A one-dimensional cluster A₂BC with contact forces

The real line holds two bosons A of mass 2, one particle B of mass 1 and a fixed centre C. H = Σpᵢ²/2mᵢ + Σgᵢⱼδ(xᵢ − xⱼ) over six pairs (ħ = 1), where g(AA) = −1, g(AB) = −4, g(AC) = −1 and g(BC) = −2. Is A₂BC stable, and where is the bottom E of its spectrum?

Decimal bounds, including those on the margin of stability, are rounded outwards (lower ones down, upper ones up). Percentages come from the printed bounds.

A pair of reduced mass μ has the cusp exp(−κ|x|), with κ = −μg: κ(AA) = 1 × 1 = 1, κ(AB) = 4 × 2/3 = 8/3, κ(AC) = 1 × 2 = 2 and κ(BC) = 2 × 1 = 2. So A₂ is bound at −½ × 1 × 1 = −1/2, AB is bound at −½ × 8/3 × 4 = −16/3, AC is bound at −½ × 2 × 1 = −1 and BC is bound at −½ × 2 × 2 = −2.

Share each particle's kinetic energy equally among its attractive pairs (three for A, three for B), which then have reduced masses μ(AA) = 3, μ(AB) = 2, μ(AC) = 6 and μ(BC) = 3. That gives E ≥ −Σμg²/2 = −91/2 = −45.5000.

Barta: E is at least the least Hψ/ψ of any positive ψ. The product ψ of the six cusps cancels every δ, and decays in each gap at the rate a = Σκ of the pairs spanning it. With vᵢ = −∂ᵢ ln ψ/mᵢ, the six orderings up to reflection have
ordering | a | v | Hψ/ψ = −Σ½mv² | probability
AABC | 17/3, 28/3, 6 | −17/6, −11/6, 10/3, 0 | −289/36 − 121/36 − 50/9 = −305/18 | 0.1597
AACB | 17/3, 28/3, 22/3 | −17/6, −11/6, 0, 22/3 | −289/36 − 121/36 − 242/9 = −689/18 | 0.1307
ABAC | 17/3, 23/3, 6 | −17/6, −2, 5/6, 0 | −289/36 − 2 − 25/36 = −193/18 | 0.1944
ABCA | 17/3, 23/3, 17/3 | −17/6, −2, 0, 17/6 | −289/36 − 2 − 289/36 = −325/18 | 0.2059
ACAB | 17/3, 23/3, 22/3 | −17/6, 0, 1/6, 22/3 | −289/36 − 1/36 − 242/9 = −629/18 | 0.1591
BAAC | 22/3, 23/3, 6 | −22/3, −1/6, 5/6, 0 | −242/9 − 1/36 − 25/36 = −497/18 | 0.1502
The least value, in AACB, proves E ≥ −689/18 ≥ −38.2778. The probabilities go as 1/Πa, and averaging with their unrounded values gives E ≤ −23.2170.

The v need not be a gradient. Squaring ∂ᵢ + mᵢvᵢ proves E ≥ −max Σ½mv² whenever the separation speeds of two neighbours, before and after their exchange, add up to at least −2g: 2 for AA, 8 for AB, 2 for AC and 4 for BC. The centre C keeps v = 0. The optimum rounds to this, with v reversed and negated in mirror images.
ordering | v | Σ½mv²
AABC | −3.93, −2.93, 1.53, 0 | 25.20025
AACB | −2.67, −1.67, 0, 5.53 | 25.20825
ABAC | −4.56, −2.8, 0.74, 0 | 25.2612
ABCA | −3.97, −2, 0, 2.74 | 25.2685
ACAB | −2.22, 0, 0.33, 6.36 | 25.2621
BAAC | −7.02, −0.78, 0.22, 0 | 25.297
In ACAB, for instance, AC has 2.22 − 0.22 = 2 with CAAB, CA has 0.33 + 1.67 = 2 with AACB and AB has 6.03 + 1.97 = 8 with ACBA. Hence E ≥ −25.297.

For an upper bound, let the rate in a gap depend freely on the two groups that it separates: a = 6.3 for A–ABC, 6.5 for B–A₂C, 8.1 for C–A₂B, 10.3 for A₂–BC and 8.5 for AB–AC.
ordering | probability | v | Σ½mv² | contacts Σga
AABC | 0.1299 | −3.15, −2, 2.2, 0 | 16.34 | −6.3 − 41.2 − 16.2 = −63.7
AACB | 0.1618 | −3.15, −2, 0, 6.5 | 35.05 | −6.3 − 10.3 − 13 = −29.6
ABAC | 0.1574 | −3.15, −2.2, 0.2, 0 | 12.38 | −25.2 − 34 − 8.1 = −67.3
ABCA | 0.2023 | −3.15, −2.2, 0, 3.15 | 22.27 | −25.2 − 17 − 6.3 = −48.5
ACAB | 0.1961 | −3.15, 0, 1, 6.5 | 32.05 | −6.3 − 8.5 − 26 = −40.8
BAAC | 0.1525 | −6.5, −1, 0.2, 0 | 22.17 | −26 − 8.5 − 8.1 = −42.6
The unrounded entries give E ≤ −24.0515, and sums of 3, 8 and 24 such functions, with identical particles told apart and then symmetrized, give −24.1834, −24.4225 and −24.5255 (1.3 s).

Against E ≤ −24.5255, relative gaps are 86% for shared kinetic energy, 56% for Barta and 3.0% for the unrounded v, whose bound is −25.2514 (10 ms). Uncertified, the optimum's multipliers (and the trial state) give probability 0.254 (0.219) to ACAB, 0.203 (0.210) to ABCA and 0.204 (0.180) to AACB, the trial state's three likeliest orderings, while ⟨δ⟩ is 3.01 (3.14) for AA, 3.86 (3.70) for AB, 4.02 (4.15) for AC and 4.28 (3.96) for BC.

The same bound on the fragments gives thresholds of at least −14.1450 for C + A₂B, at least −11.4031 for A + ABC, −19/3 for AB + AC, at least −3.3800 for B + A₂C and −5/2 for A₂ + BC. So A₂BC is stable, by at least 10.3805, or about 42% of |E|.